Testing a local energy checked on a grid for a well with an algebraic tail in two dimensions

(a) A particle in two dimensions has H = −∇² + V with V = −20/(1 + r²)² − 4/(1 + r²)³ (ħ²/2m = 1). E₀ is its lowest energy with angular momentum ℓ = 1. Writing ψ = re^(iθ)f(r) makes f a radial function in 4 dimensions, with ∇²f = f″ + 3f′/r and weight r³. Put y = 1/(1 + r²) ∈ (0, 1], so that y′ = −2ry², r² = 1/y − 1 and V = −20y² − 4y³. Let C be the least value of Hξ/ξ at y = 1/4, 1/2 and 1, where ξ > 0 stands for f and has −ξ′/ξ = r(3y + 2y²). Prove or refute the claim E₀ ≥ C.
(b) As in (a), with V = −20/(1 + r²)² − 16/(1 + r²)³ (which becomes −20y² − 16y³) and −ξ′/ξ = 7ry.

Bounds are rounded outwards (lower ones down, upper ones up). Gaps and percentages come from the rounded numbers as printed.

(a) The local energy is −20y² − 4y³ + (6y + 6y² + 8y³) − (9y + 3y² − 8y³ − 4y⁴) = −3y − 17y² + 12y³ + 4y⁴, with the values
  y = 1/4: −3/4 − 17/16 + 3/16 + 1/64 = −103/64
  y = 1/2: −3/2 − 17/4 + 3/2 + 1/4 = −4
  y = 1: −3 − 17 + 12 + 4 = −4
so C = −4. But at y = 2/3 it is −2 − 68/9 + 32/9 + 64/81 = −422/81, which is lower, so Barta's inequality with ξ does not give C.

The state f = y^a has ⟨yⁿ⁺¹⟩/⟨yⁿ⟩ = (2a + n − 2)/(2a + n), and kinetic energy 8a(a − 1)/(2a + 1). So ⟨H⟩ = 8a(a − 1)/(2a + 1) − 20(a − 1)(2a − 1)/(a(2a + 1)) − 4(a − 1)(2a − 1)/((a + 1)(2a + 1)), which has a minimum near a = 2.70, and a = 5/2 gives E₀ ≤ 5 − 8 − 8/7 = −29/7 < −4.142. That is less than C, so the claim is false.

A valid lower bound. For real W(r), integrating ‖f′ + Wf‖² by parts gives H = A†A + U, with A = d/dr + W and U = V + div W − W², where div W = W′ + 3W/r. As A†A ≥ 0, E₀ ≥ inf U, and a number lies under U if the difference can be written with no negative term. With W = r(ay + by²), U = (2a − a²)y + (a² − 2ab + 2a − 20)y² + (2ab − b² + 4b − 4)y³ + b²y⁴, and inf U is largest near a = 5.53 and b = −0.622. For W = r(111y/20 − 3y²/5),
  div W = 111y/10 + 111y²/10 − 12y³/5 and W² = 12321y/400 − 2997y²/80 + 351y³/50 − 9y⁴/25
  U = −7881y/400 + 457y²/16 − 671y³/50 + 9y⁴/25
  U + 53/12 = (y − 7/12)²[(1 − y)(316/25 − 9y/25) + 7679/66750] + (5766/11125)(y − 857/2232)² ≥ 0
so E₀ ≥ −53/12 > −4.417.

So −4.417 ≤ E₀ ≤ −4.142, a gap of 6.5% of the binding energy. Numerically (uncertified) E₀ ≈ −4.2104. On the same scale the lower bound misses it by 4.9%, and the upper by 1.6%. C = −4 lies above the numerical E₀ by 5.0% of that scale.

(b) The local energy is −20y² − 16y³ + (14y + 14y²) − (49y − 49y²) = −35y + 43y² − 16y³, with the values
  y = 1/4: −35/4 + 43/16 − 1/4 = −101/16
  y = 1/2: −35/2 + 43/4 − 2 = −35/4
  y = 1: −35 + 43 − 16 = −8
so C = −35/4 = −8.75. But at y = 2/3 it is −70/3 + 172/9 − 128/27 = −242/27, which is lower, so Barta's inequality with ξ does not give C.

With W = r(ay + by² + ky³), U = (2a − a²)y + (a² − 2ab + 2a − 20)y² + (2ab − 2ak − b² + 4b − 2k − 16)y³ + (2ak + b² − 2bk + 6k)y⁴ + (2bk − k²)y⁵ + k²y⁶, and inf U is largest near a = 8.37, b = −3.42 and k = 1.92. For W = r(101y/12 − 43y²/12 + 25y³/12),
  div W = 101y/6 + 101y²/6 − 37y³/2 + 25y⁴/2 and W² = 10201y/144 − 18887y²/144 + 5195y³/48 − 9049y⁴/144 + 925y⁵/48 − 625y⁶/144
  U = −7777y/144 + 18431y²/144 − 6851y³/48 + 10849y⁴/144 − 925y⁵/48 + 625y⁶/144
  U + 87/10 = (y − 4/5)²[(y − 3/5)²[(625/144)(y − 41/50)² + 4573/192] + 16(y − 313/640)² + 7/230400] + (1/4)(y − 3/5)² + 17/22500 + 11y/2000 ≥ 0
so E₀ ≥ −87/10 = −8.7. That exceeds C, so the claim is true here.

Upper bound. The mean energy of any trial state is at least E₀. The state f = y^a has ⟨yⁿ⁺¹⟩/⟨yⁿ⟩ = (2a + n − 2)/(2a + n), and kinetic energy 8a(a − 1)/(2a + 1). So ⟨H⟩ = 8a(a − 1)/(2a + 1) − 20(a − 1)(2a − 1)/(a(2a + 1)) − 16(a − 1)(2a − 1)/((a + 1)(2a + 1)), which has a minimum near a = 3.53, and a = 7/2 gives E₀ ≤ 35/4 − 75/7 − 20/3 = −725/84 < −8.630.

A more flexible state does better. Take f = (1 − y/3)φ with φ = y^(23/6), so that f′/φ = r(29y²/9 − 23y/3). Averaging over the normalized φ², ⟨yⁿ⁺¹⟩/⟨yⁿ⟩ = (3n + 17)/(3n + 23), so ⟨y⟩ = 17/23, ⟨y²⟩ = 170/299, ⟨y³⟩ = 170/377, ⟨y⁴⟩ = 85/232 and ⟨y⁵⟩ = 17/56. Then
  norm = ⟨1 − 2y/3 + y²/9⟩ = 1 − 34/69 + 170/2691 = 1535/2691
  kinetic = ⟨529y/9 − 2921y²/27 + 4843y³/81 − 841y⁴/81⟩ = 391/9 − 21590/351 + 28390/1053 − 2465/648 = 14297/2808
  potential = ⟨−20y² − 8y³/3 + 76y⁴/9 − 16y⁵/9⟩ = −3400/299 − 1360/1131 + 1615/522 − 34/63 = −280687/28014
and E₀ ≤ (14297/2808 − 280687/28014)/(1535/2691) < −8.639.

So −8.700 ≤ E₀ ≤ −8.639, a gap of 0.71% of the binding energy. Numerically (uncertified) E₀ ≈ −8.6430. On the same scale the lower bound misses it by 0.66%, and the upper bounds −8.630 and −8.639 by 0.15% and 0.046%. C = −8.75 lies below the numerical E₀ by 1.2% of that scale.